From DQG towards DQG+T1+T2, one inequality at a time: cytosine (C₄H₅N₃O), (6e, 6o)

The model geometry is planar Cs, with these bond lengths in Å: C1–N1 1.35; C1–C2 1.43; C1–N3 1.31; C2–C3 1.36; C3–N2 1.34; C4–N2 1.43; C4–O 1.21; C4–N3 1.35; N1–H1 1.00; N1–H2 1.00; C2–H3 1.08; C3–H4 1.08; N2–H5 1.01. Angles: C2–C1–N1 120°, N3–C1–N1 117°, C3–C2–C1 116°, C4–N3–C1 122°, O–C4–N3 126°, H1–N1–C1 122°, H2–N1–C1 118°, H3–C2–C1 121°, H4–C3–C2 123°, H5–N2–C3 121°. Dihedral: C2–C1–N1–H1 0°. H is the Coulomb Hamiltonian of 6 electrons in the 6 natural orbitals of a ¹A′ CASSCF/6-31G solution, with 26 inner orbitals (22 a′, 4 a″) kept full. This finite model is defined by its integrals in double precision, and its lower bounds say nothing about the continuum.

Orbitals (Cs labels; main atomic weights):
1 (a′): σ(C1–C2); C1 2p 32%, C2 2s 23%, C2 2p 23%
2 (a′): σ(C2–C3); C2 2p 45%, C3 2p 32%
3 (a″): π(C2–C3); C2 2p 57%, C3 2p 34%
4 (a″): π*(C2–C3); C3 2p 51%, C2 2p 38%
5 (a′): σ*(C2–C3); C2 2p 25%, C2 2s 24%, C3 2p 24%
6 (a′): σ*(C1–C2); C2 2p 34%, C1 2p 24%, C1 2s 21%

The determinant Φ with occupations |222000⟩ lies at −392.4331 hartree. E is H's lowest singlet eigenvalue, in millihartree (mEh) from there, and −E will be called the correlation energy. Starting from the DQG lower bound, how much does each short violated inequality of type T1 or T2 buy?

Energy bounds are rounded outwards (lower ones down, upper ones up). The gaps and percentages that follow come from the printed numbers.

⟨H⟩ is linear in the one- and two-electron density matrices (the moments), so its minimum under conditions that every state obeys is a lower bound, here certified in interval arithmetic. The minimizing moments are called the optimum. With annihilators a, occupations n = a†a and their total N, ⟨B†B⟩ ≥ 0 for any linear combination B of monomials aa (D), a†a† (Q) or a†a (G). For aaa (T1) or a†aa (T2), the three-electron terms cancel in ⟨B†B + BB†⟩ ≥ 0. The moments are spin-invariant, and obey the sum rules ⟨X(N − 6)⟩ = ⟨XS_z⟩ = 0 for X = 1 or a†a.

Full CI (95 ¹A′ functions) gives a state Ψ with the leading weights |222000⟩ 0.958, |220200⟩ 0.020, |211110⟩ 0.0082, |022002⟩ 0.0031, |202020⟩ 0.0027, |112002⟩ 0.0016 and occupations 1.987, 1.981, 1.947, 0.053, 0.018, 0.014. Ψ proves E ≤ −67.1069 and is numerically exact, so a lower bound's gap to that is its own slack. DQG gives E ≥ −71.01, a gap of 5.8% of the correlation energy, and DQG+T1+T2 gives E ≥ −67.2492 (0.21%, in 0.4 s). Each step below finds a few monomials that expose a violation in the last optimum, imposes the condition on all their combinations (a small block of its matrix), and minimizes again. Progress is given as a share of the way from DQG to DQG+T1+T2. Moments are uncertified, and those of the DQG optimum include the occupations 1.985, 1.980, 1.942, 0.058, 0.019, 0.016.

Step 1. The optimum violates T1 on orbitals 1 [σ(C1–C2)], 2 [σ(C2–C3)], 5 [σ*(C2–C3)] and 6 [σ*(C1–C2)]. Take B₁ = a₅↑a₂↓a₂↑ and B₂ = a₆↓a₂↑a₁↑ (braces are anticommutators).
rounded mean of | Ψ | DQG
{B₁†, B₁} = n₂↑n₂↓n₅↑ + (1−n₂↑)(1−n₂↓)(1−n₅↑) = 1 − n₂↑ − n₂↓ − n₅↑ + n₂↑n₂↓ + n₂↑n₅↑ + n₂↓n₅↑ | 0.0019 | 0.0013
{B₂†, B₂} = n₁↑n₂↑n₆↓ + (1−n₁↑)(1−n₂↑)(1−n₆↓) | 0.0010 | 0.0005
{B₁†, B₂} = −[n₂↑ + (1−n₂↑)]a†₂↓a†₅↑a₆↓a₁↑ = −a†₂↓a†₅↑a₆↓a₁↑ | −0.0005 | −0.0014
In the last column the cross term's size exceeds the Cauchy–Schwarz limit √(0.0013×0.0005) = 0.0008. For B = B₁ + B₂, ⟨B†B + BB†⟩ = 0.0013 + 0.0005 − 2×0.0014 = −0.0010, against 0.0019 in Ψ. Then E ≥ −70.99, up by 0.02, and 0.5% of the way.

Step 2. The optimum violates T2 on orbitals 1 [σ(C1–C2)], 3 [π(C2–C3)], 4 [π*(C2–C3)] and 6 [σ*(C1–C2)]. Take B₁ = a†₆↓a₄↑a₁↑ and B₂ = a†₆↓a₆↑a₃↑.
rounded mean of | Ψ | after step 1
{B₁†, B₁} = n₁↑n₄↑(1−n₆↓) + (1−n₁↑)(1−n₄↑)n₆↓ = n₆↓ + n₁↑n₄↑ − n₁↑n₆↓ − n₄↑n₆↓ | 0.0291 | 0.0298
{B₂†, B₂} = n₃↑n₆↑(1−n₆↓) + (1−n₃↑)(1−n₆↑)n₆↓ | 0.0018 | 0.0009
{B₁†, B₂} = [(1−n₆↓) + n₆↓]a†₁↑a†₄↑a₆↑a₃↑ = a†₁↑a†₄↑a₆↑a₃↑ | −0.0057 | −0.0066
In the last column the cross term's size exceeds the Cauchy–Schwarz limit √(0.0298×0.0009) = 0.0052. For B = B₁ + 4B₂, ⟨B†B + BB†⟩ = 0.0298 + 16×0.0009 − 8×0.0066 = −0.0086, against 0.0123 in Ψ. Then E ≥ −70.97, up by 0.02, and 1.1% of the way.

Step 3. The optimum violates T2 on orbitals 4 [π*(C2–C3)], 5 [σ*(C2–C3)] and 6 [σ*(C1–C2)]. Take B₁ = a†₅↓a₆↑a₄↑ and B₂ = a†₆↓a₆↑a₄↑.
rounded mean of | Ψ | after step 2
{B₁†, B₁} = n₄↑(1−n₅↓)n₆↑ + (1−n₄↑)n₅↓(1−n₆↑) = n₅↓ − n₄↑n₅↓ + n₄↑n₆↑ − n₅↓n₆↑ | 0.0052 | 0.0051
{B₂†, B₂} = n₄↑n₆↑(1−n₆↓) + (1−n₄↑)(1−n₆↑)n₆↓ | 0.0007 | 0.0001
{B₁†, B₂} = −[n₄↑n₆↑ − (1−n₄↑)(1−n₆↑)]a†₆↓a₅↓ = (1 − n₄↑ − n₆↑)a†₆↓a₅↓ | −0.0004 | −0.0018
In the last column the cross term's size exceeds the Cauchy–Schwarz limit √(0.0051×0.0001) = 0.0007. For B = B₁ + 2B₂, ⟨B†B + BB†⟩ = 0.0051 + 4×0.0001 − 4×0.0018 = −0.0017, against 0.0064 in Ψ. Then E ≥ −70.96, up by 0.01, and 1.3% of the way.

Step 4. The optimum violates T1 on orbitals 1 [σ(C1–C2)], 2 [σ(C2–C3)], 5 [σ*(C2–C3)] and 6 [σ*(C1–C2)]. Take B₁ = a₆↓a₆↑a₂↑, B₂ = a₆↓a₅↑a₁↑ and B₃ = a₆↓a₅↑a₂↑.
rounded mean of | Ψ | after step 3
{B₁†, B₁} = n₂↑n₆↑n₆↓ + (1−n₂↑)(1−n₆↑)(1−n₆↓) = 1 − n₂↑ − n₆↑ − n₆↓ + n₂↑n₆↑ + n₂↑n₆↓ + n₆↑n₆↓ | 0.0115 | 0.0112
{B₂†, B₂} = n₁↑n₅↑n₆↓ + (1−n₁↑)(1−n₅↑)(1−n₆↓) | 0.0013 | 0.0011
{B₃†, B₃} = n₂↑n₅↑n₆↓ + (1−n₂↑)(1−n₅↑)(1−n₆↓) | 0.0011 | 0.0005
{B₁†, B₂} = [n₆↓ + (1−n₆↓)]a†₂↑a†₆↑a₅↑a₁↑ = a†₂↑a†₆↑a₅↑a₁↑ | −0.0027 | −0.0030
{B₁†, B₃} = [n₂↑n₆↓ − (1−n₂↑)(1−n₆↓)]a†₆↑a₅↑ = −(1 − n₂↑ − n₆↓)a†₆↑a₅↑ | 0.0025 | 0.0028
{B₂†, B₃} = [n₅↑n₆↓ − (1−n₅↑)(1−n₆↓)]a†₁↑a₂↑ = −(1 − n₅↑ − n₆↓)a†₁↑a₂↑ | −0.0003 | 0.0002
For B = B₁ + B₂ − 2B₃, the last column gives ⟨B†B + BB†⟩ = 0.0112 + 0.0011 + 4×0.0005 − 2×0.0030 − 4×0.0028 − 4×0.0002 = −0.0037, against 0.0030 in Ψ. Then E ≥ −70.90, up by 0.06, and 2.9% of the way.

Step 5. The optimum violates T1 on orbitals 1 [σ(C1–C2)], 2 [σ(C2–C3)] and 5 [σ*(C2–C3)]. Take B₁ = a₅↑a₁↓a₁↑ and B₂ = a₅↑a₂↑a₁↓.
rounded mean of | Ψ | after step 4
{B₁†, B₁} = n₁↑n₁↓n₅↑ + (1−n₁↑)(1−n₁↓)(1−n₅↑) = 1 − n₁↑ − n₁↓ − n₅↑ + n₁↑n₁↓ + n₁↑n₅↑ + n₁↓n₅↑ | 0.0109 | 0.0101
{B₂†, B₂} = n₁↓n₂↑n₅↑ + (1−n₁↓)(1−n₂↑)(1−n₅↑) | 0.0021 | 0.0003
{B₁†, B₂} = −[n₁↓n₅↑ − (1−n₁↓)(1−n₅↑)]a†₁↑a₂↑ = (1 − n₁↓ − n₅↑)a†₁↑a₂↑ | 0.0038 | 0.0035
In the last column the cross term's size exceeds the Cauchy–Schwarz limit √(0.0101×0.0003) = 0.0017. For B = B₁ − 2B₂, ⟨B†B + BB†⟩ = 0.0101 + 4×0.0003 − 4×0.0035 = −0.0027, against 0.0041 in Ψ. Then E ≥ −70.83, up by 0.07, and 4.8% of the way.

Step 6. The optimum violates T1 on orbitals 1 [σ(C1–C2)], 3 [π(C2–C3)], 4 [π*(C2–C3)] and 6 [σ*(C1–C2)]. Take B₁ = a₆↑a₄↑a₁↓ and B₂ = a₄↓a₄↑a₃↑.
rounded mean of | Ψ | after step 5
{B₁†, B₁} = n₁↓n₄↑n₆↑ + (1−n₁↓)(1−n₄↑)(1−n₆↑) = 1 − n₁↓ − n₄↑ − n₆↑ + n₁↓n₄↑ + n₁↓n₆↑ + n₄↑n₆↑ | 0.0013 | 0.0010
{B₂†, B₂} = n₃↑n₄↑n₄↓ + (1−n₃↑)(1−n₄↑)(1−n₄↓) | 0.0005 | −0.0001
{B₁†, B₂} = [n₄↑ + (1−n₄↑)]a†₁↓a†₆↑a₄↓a₃↑ = a†₁↓a†₆↑a₄↓a₃↑ | 0.0001 | 0.0009
The last column's −0.0001 for B₂ is already impossible, and the cross term makes it worse. For B = B₁ − B₂, ⟨B†B + BB†⟩ = 0.0010 − 0.0001 − 2×0.0009 = −0.0009, against 0.0016 in Ψ. Then E ≥ −70.81, up by 0.02, and 5.3% of the way.

Step 7. The optimum violates T2 on orbitals 1 [σ(C1–C2)], 2 [σ(C2–C3)], 3 [π(C2–C3)] and 5 [σ*(C2–C3)]. Take B₁ = a†₃↓a₅↑a₁↑ and B₂ = a†₃↓a₅↑a₂↑.
rounded mean of | Ψ | after step 6
{B₁†, B₁} = n₁↑(1−n₃↓)n₅↑ + (1−n₁↑)n₃↓(1−n₅↑) = n₃↓ − n₁↑n₃↓ + n₁↑n₅↑ − n₃↓n₅↑ | 0.0075 | 0.0064
{B₂†, B₂} = n₂↑(1−n₃↓)n₅↑ + (1−n₂↑)n₃↓(1−n₅↑) | 0.0022 | 0.0012
{B₁†, B₂} = [(1−n₃↓)n₅↑ − n₃↓(1−n₅↑)]a†₁↑a₂↑ = −(n₃↓ − n₅↑)a†₁↑a₂↑ | −0.0034 | −0.0035
In the last column the cross term's size exceeds the Cauchy–Schwarz limit √(0.0064×0.0012) = 0.0028. For B = B₁ + 2B₂, ⟨B†B + BB†⟩ = 0.0064 + 4×0.0012 − 4×0.0035 = −0.0028, against 0.0027 in Ψ. Then E ≥ −70.80, up by 0.01, and 5.6% of the way.

Step 8. The optimum violates T1 on orbitals 1 [σ(C1–C2)], 2 [σ(C2–C3)], 5 [σ*(C2–C3)] and 6 [σ*(C1–C2)]. Take B₁ = a₅↓a₅↑a₂↑, B₂ = a₆↑a₅↓a₁↑ and B₃ = a₆↑a₅↑a₁↓.
rounded mean of | Ψ | after step 7
{B₁†, B₁} = n₂↑n₅↑n₅↓ + (1−n₂↑)(1−n₅↑)(1−n₅↓) = 1 − n₂↑ − n₅↑ − n₅↓ + n₂↑n₅↑ + n₂↑n₅↓ + n₅↑n₅↓ | 0.0024 | 0.0020
{B₂†, B₂} = n₁↑n₅↓n₆↑ + (1−n₁↑)(1−n₅↓)(1−n₆↑) | 0.0011 | 0.0005
{B₃†, B₃} = n₁↓n₅↑n₆↑ + (1−n₁↓)(1−n₅↑)(1−n₆↑) | 0.0012 | 0.0004
{B₁†, B₂} = −[n₅↓ + (1−n₅↓)]a†₂↑a†₅↑a₆↑a₁↑ = −a†₂↑a†₅↑a₆↑a₁↑ | −0.0010 | −0.0011
{B₁†, B₃} = [n₅↑ + (1−n₅↑)]a†₂↑a†₅↓a₆↑a₁↓ = a†₂↑a†₅↓a₆↑a₁↓ | 0.0005 | 0.0010
{B₂†, B₃} = [n₆↑ + (1−n₆↑)]a†₁↑a†₅↓a₅↑a₁↓ = a†₁↑a†₅↓a₅↑a₁↓ | −0.0002 | 0.0007
For B = B₁ + B₂ − B₃, the last column gives ⟨B†B + BB†⟩ = 0.0020 + 0.0005 + 0.0004 − 2×0.0011 − 2×0.0010 − 2×0.0007 = −0.0027, against 0.0021 in Ψ. Then E ≥ −70.75, up by 0.05, and 6.9% of the way.

Some later steps, taken in the same way:
step | type | the block's lowest eigenvalue | E ≥ | of the way | gap over −E
10 | T2 | −0.00070 | −70.62 | 10% | 5.2%
15 | T1 | −0.00052 | −70.34 | 18% | 4.8%
20 | T2 | −0.00041 | −70.14 | 23% | 4.5%
30 | T2 | −0.00020 | −69.95 | 28% | 4.2%
40 | T1 | −0.00011 | −69.80 | 32% | 4.0%

At step 10, withdrawing the block of step 1, 2, 3, 4, 5, 6, 7 or 8 would cost 0.01, 0.03, 0.01, 0.15, 0.06, 0.05, 0.01 or 0.05 mEh. After step 40, the whole matrices still have an eigenvalue of −0.0017 in T1 and −0.0023 in T2.